Boundary terms in a cluster bound for the Hubbard model on a two-dimensional net with four-rings, hexagons and four sites per cell at n = 1

Spin-½ electrons move on an infinite two-dimensional lattice with sites A, B, C and D in each cell. Each cell's bonds, with the far end's cell offset in brackets, are of five types:
  α: A–B, C–B(0,1)
  β: A–C
  γ: A–D, C–D(0,1)
  δ: B–D(1,0)
  ζ: B–B(0,1)
Coordination numbers are 3 for A, C and D, and 5 for B.

  H = −Σ_bonds t T_ij + Σ_sites (U/2) q_i²,

with T_ij = Σ_σ (c†_iσ c_jσ + h.c.) and q_i = n_i − 1. Here t = 1 and U = 4. There is n = 1 electron per site, and e is the ground-state energy per site.

Take the cluster B01 A10 B10 C10 B11 D11, with sites numbered 1 to 6 in that order. Sites are named by position, so B10 is site B of cell (1,0). Which equalities between the means of equivalent operators raise its lower bound on e most, starting from equal weights?

Bounds are rounded outwards (lower ones down, upper ones up). Gaps and percentages come from the printed numbers.

Averaging a ground state over the lattice's symmetries keeps its energy and gives equivalent terms equal means. The equivalent sites are A ~ C. So if a cluster operator h has the same total coefficient, for each type of term, as one cell of H, then 4e = ⟨h⟩, which is at least the lowest level λ of h over all sectors of particle number and Sᶻ. Particle–hole symmetry makes a chemical potential unnecessary. A cluster's means refer to the lowest state of h, or to a mixture if there are several. The cluster has the bonds α 23 45, β 24, γ 46, δ 16, ζ 35. Equal weights give
  h = −(T_16 + T_23 + T_24 + T_35 + T_45) − 2 T_46 + 2(q_2² + q_4² + q_6²) + (2/3)(q_1² + q_3² + q_5²),
and e ≥ −1.3068. The largest sector has 400 states. Some of the means that should agree are (uncertified)
  q_2² 0.153, q_4² 0.315;
  q_1² 0.149, q_3² 0.331, q_5² 0.299;
  T_23 0.876, T_45 0.601.

Upper bounds come from trial states. Uncorrelated sites, filled at random so as to minimize just the on-site terms, have energy 0. A Hartree–Fock state in a doubled cell (local spins up to 0.37, hardly any net spin) gives e ≤ −0.7254. Separate strips holding 13/14 of the bonds, in matrix-product states of bond dimension 120, give e ≤ −0.7266. A gap is the distance from a lower bound to −0.7266, relative to the energy 0.7266 gained over the uncorrelated sites.

If operators F and G are equivalent in the lattice, a multiple of F − G may be added to h, and the best one forces ⟨F⟩ = ⟨G⟩. We write S_i for the spin at i, P_ij = c†_i↑ c†_i↓ c_j↓ c_j↑ + h.c., X_ij = Σ_σ (c†_iσ c_jσ + h.c.)(n_i,−σ − ½), Y_ij = Σ_σ (c†_iσ c_jσ + h.c.)(n_i,−σ − n_j,−σ)² and R_kij = c†_k↑ c†_k↓ (c_i↓ c_j↑ + c_j↓ c_i↑) + h.c. For the five types of operator whose means disagree most, among simple ones on up to three orbitals, imposing just the most violated relation gives
  Y_23 − Y_45, with mean 0.329: e ≥ −1.2967;
  q_4² T_35 − q_2² T_35, with mean 0.297: e ≥ −1.2649;
  T_23 − T_45, with mean 0.275: e ≥ −1.3019;
  q_4² T_23 − q_2² T_45, with mean 0.222: e ≥ −1.2694;
  q_3² − q_1², with mean 0.182: e ≥ −1.2890.
Each step below makes such trials and keeps the best, reoptimizing all coefficients. An arrow is a translation, and ~ another symmetry.
step | F | G | their sites | ⟨F⟩, ⟨G⟩ before | both after | lower bound | its rise as a share of the starting gap
1 | q_4² T_35 | q_2² T_35 | C10 B10 B11 ~ A10 B10 B11 | 0.421, 0.124 | 0.218 | −1.2649 | 7.2%
2 | q_4² T_23 | q_2² T_45 | C10 A10 B10 ~ A10 C10 B11 | 0.332, 0.070 | 0.161 | −1.2318 | 5.7%
3 | q_3² | q_1² | B10 → B01 | 0.321, 0.168 | 0.256 | −1.2211 | 1.8%
4 | S_4·S_5 | S_2·S_3 | C10 B11 ~ A10 B10 | −0.142, −0.232 | −0.126 | −1.2149 | 1.1%
5 | q_2² S_3·S_5 | q_4² S_3·S_5 | A10 B10 B11 ~ C10 B10 B11 | −0.097, −0.121 | −0.113 | −1.2111 | 0.7%
6 | X_25 | X_43 | A10 B11 ~ C10 B10 | 0.122, 0.089 | 0.093 | −1.2100 | 0.2%
7 | T_23 | T_45 | A10 B10 ~ C10 B11 | 0.518, 0.465 | 0.483 | −1.2096 | 0.1%
8 | P_34 | P_25 | B10 C10 ~ A10 B11 | −0.011, −0.016 | −0.013 | −1.2094 | 0.03%
9 | R_234 | R_425 | A10 B10 C10 ~ C10 A10 B11 | 0.106, 0.098 | 0.101 | −1.2092 | 0.03%

Steps 1, 2, 4, 5, 6, 8 and 9 bring in operators that h did not contain. Rounded to three decimals, the final certificate adds to h
  0.456(q_4² T_35 − q_2² T_35) + 0.347(q_4² T_23 − q_2² T_45) + 0.486(q_3² − q_1²) + 0.681(S_4·S_5 − S_2·S_3) + 1.212(q_2² S_3·S_5 − q_4² S_3·S_5) + 0.179(X_25 − X_43) + 0.013(T_23 − T_45) + 0.396(P_34 − P_25) + 0.228(R_234 − R_425).
With 0, 1, 2, … electrons the lowest levels are about 8.00, 3.37, −0.52, −2.77, −4.56, −4.837, −4.837, −4.837, −4.56, −2.77, −0.52, 3.37, 8.00. The proved minimum gives e ≥ −4.8367/4 ≥ −1.2092.

Optimizing the weights of H's terms imposes 4 relations and gives −1.2245. Whole families, with S_ij = ½ c†_i σ c_j + h.c. (σ being the Pauli matrices), add to that:
family | more relations | lower bound | share of that gap closed
+ X_ij | 2 | −1.2115 | 2.6%
+ q_k² T_ij | 4 | −1.2140 | 2.1%
+ q_k² S_i·S_j | 6 | −1.2150 | 1.9%
+ S_i·S_j | 2 | −1.2160 | 1.7%
+ P_ij | 2 | −1.2175 | 1.4%
+ Y_ij | 1 | −1.2190 | 1.1%
+ q_i q_j | 2 | −1.2191 | 1.1%
+ S_k·S_ij | 2 | −1.2191 | 1.1%
+ q_i² q_j² | 2 | −1.2206 | 0.8%
+ R_kij | 2 | −1.2215 | 0.6%
+ q_k T_ij | 2 | −1.2229 | 0.3%
+ the families on up to two orbitals together | 11 | −1.2084 | 3.2%
+ the families on up to three orbitals together | 27 | −1.2077 | 3.4%
The first eight families' largest mismatches at the optimized weights are X_25 0.197 against X_43 0.079; q_4² T_23 0.114 against q_2² T_45 0.058; q_2² S_4·S_5 −0.011 against q_4² S_2·S_3 −0.048; S_4·S_5 −0.136 against S_2·S_3 −0.198; P_34 −0.010 against P_25 −0.044; Y_23 0.523 against Y_45 0.422; q_3 q_4 −0.010 against q_2 q_5 −0.044; S_2·S_34 0.060 against S_4·S_25 −0.011.
The last row took 0.5 s from a warm start, and the nine chosen relations reach 98% of its gain over their starting point.

The gap 0.4811 of the best bound splits among the terms of H by the difference of their uncertified means:
term | coefficient per site | mean in the bound | in the best trial state | part of the gap
q_i² on A and C | 1 | 0.268 | 0.208 | −0.060
q_i² on B | 0.5 | 0.286 | 0.242 | −0.022
q_i² on D | 0.5 | 0.308 | 0.205 | −0.052
T_ij on α bonds | −0.5 | 0.451 | 0.608 | −0.079
T_ij on β bonds | −0.25 | 0.939 | 0.777 | 0.041
T_ij on γ bonds | −0.5 | 1.260 | 0.820 | 0.220
T_ij on δ bonds | −0.25 | 1.162 | 0.428 | 0.184
T_ij on ζ bonds | −0.25 | 1.568 | 0.572 | 0.249

Result: −1.2077 ≤ e ≤ −0.7266, a gap of 66%. The lower bound comes from adding the families on up to three orbitals together, by a separate certificate that is not shown.